Completing the square for H₅⁴⁺ as a centred trigonal pyramid

Nucleus 1 (charge 1) is at (0,0,0); nuclei 2–4 (charge 1) are at height z = 0, 2 from the z axis, at azimuths 0°, 120° and 240°; nucleus 5 (charge 1) is at (0,0,1.6). They are held fixed. An electron in ℝ³, at distances r₁, …, r₅ from them, has H = −½Δ − 1/r₁ − … − 1/r₅ in atomic units. We bound its ground energy E from below by an inequality that holds point by point.

Bounds are rounded outwards (lower ones down, upper ones up). Gaps, and the percentages of them closed, come from the printed numbers.

For any real vector field F, ‖∇ψ + Fψ‖² ≥ 0 shows that E is at least the infimum of W = V + ½div F − ½|F|², V being H's potential. With unit vectors uᵢ pointing away from the nuclei, div uᵢ = 2/rᵢ. So F = u₁ + u₂ + u₃ + u₄ + u₅ cancels V exactly, but reaches |F| = 5 far away and proves only E ≥ −12.5.

The point group C₃v makes the sites within {2–4} equivalent. The distances are
site | to 1 | to 2 | to 3 | to 4 | to 5
1 | 0 | 2 | 2 | 2 | 1.6
2 | 2 | 0 | 3.46 | 3.46 | 2.56
5 | 1.6 | 2.56 | 2.56 | 2.56 | 0

Keep those cusps but let F = Σ fᵢuᵢ weaken with tᵢ = rᵢ/(rᵢ + 2). Then V + ½div F = Σ [(fᵢ − Zᵢ)/rᵢ + ½uᵢ·∇fᵢ], Zᵢ being the charges. Tuning the coefficients, and then searching among round ones nearby, gives
f₁ = 1 − 1.5t₁ − 0.5t₁² + 2t₁(t₂+t₃+t₄) + 2t₁t₅,
f₂ = 1 − 2t₂ − 3.5t₂² + t₂t₁ + 0.5t₂(t₃+t₄) + 0.5t₂t₅,
f₅ = 1 − t₅ − 2t₅² + 2t₅t₁,
and the others by symmetry. Far away every t is 1, so Σ fᵢ = 7 + 3×(−2) + 0 = 1 and W = −0.5. At some nearer points, in floating point, with W from the two rounded columns before it:
point | all tᵢ | all fᵢ | V + ½div F | ½F² | W
centroid | 0.14 0.50 0.50 0.50 0.39 | 1.31 −0.47 −0.47 −0.47 0.41 | −2.528 | 0.225 | −2.753
midway 1–5 | 0.29 0.52 0.52 0.52 0.29 | 1.58 −0.49 −0.49 −0.49 0.71 | −2.571 | 0.053 | −2.624
midway 1–2 | 0.33 0.33 0.57 0.57 0.49 | 1.75 0.33 −0.69 −0.69 0.37 | −2.204 | 0.214 | −2.418
midway 2–5 | 0.39 0.39 0.58 0.58 0.39 | 1.85 0.14 −0.72 −0.72 0.61 | −2.183 | 0.402 | −2.585
midway 2–3 | 0.33 0.46 0.46 0.60 0.49 | 1.79 −0.17 −0.17 −0.84 0.37 | −2.066 | 0.704 | −2.770
At a nucleus W stays finite, but can depend on the direction of approach: −2.67 ± 0.06 at 1, −2.14 ± 0.28 at 2 and −2.63 ± 0.14 at 5. The lowest value that a search finds is −2.812, at the distances 0.93, 2.8, 1.8, 1.8, 1.4 from the nuclei. Points prove nothing between them, so interval arithmetic covers space, up to symmetry, with about 40000 boxes, and proves W ≥ −2.82 in all of them and beyond. Hence E ≥ −2.82.

W is concave in the coefficients, so tuning them is a convex problem. The proved floors below come from unrounded coefficients, tuned with a penalty on their size and a margin far away to spare boxes; the last column is the optimum without those, on sample points and uncertified. If ten million boxes give no proof, the penalty is raised, and the table counts only the last try. Gaps are measured from the top of −2.6385 ≤ E ≤ −2.6366, which 16 Sturmian shells give in 4.4 s.
terms in fᵢ | coefficients | E ≥ | gap/(−E) | boxes | time | optimum
tᵢ | 3 | −3.95 | 50% | 2000 | 0.4 s | −3.92
up to tᵢ² | 6 | −3.56 | 35% | 50000 | 0.3 s | −3.53
up to tᵢ⁴ | 12 | −2.97 | 13% | 30000 | 0.4 s | −2.95
up to tᵢ², tᵢtⱼ | 13 | −2.725 | 3.4% | 500000 | 2.4 s | −2.722
up to tᵢ³, tᵢtⱼ | 16 | −2.716 | 3.0% | 400000 | 2.0 s | −2.705
up to tᵢ⁴, tᵢtⱼ, tᵢ²tⱼ, tᵢtⱼ² | 33 | −2.668 | 1.2% | 4000000 | 14 s | −2.647

From the optimum −3.53, two more powers of tᵢ close 65% of the gap, and the products tᵢtⱼ instead close 90%. Leaving out one product and its symmetric partners lowers the optimum −2.722 to −2.764 for t₁t₂ (2 apart), −2.752 for t₁t₅ (1.6 apart) and −2.740 for t₂t₃ (3.46 apart), but widens the fourth row's optimal gap by under a fifth for t₂t₅ (2.56 apart).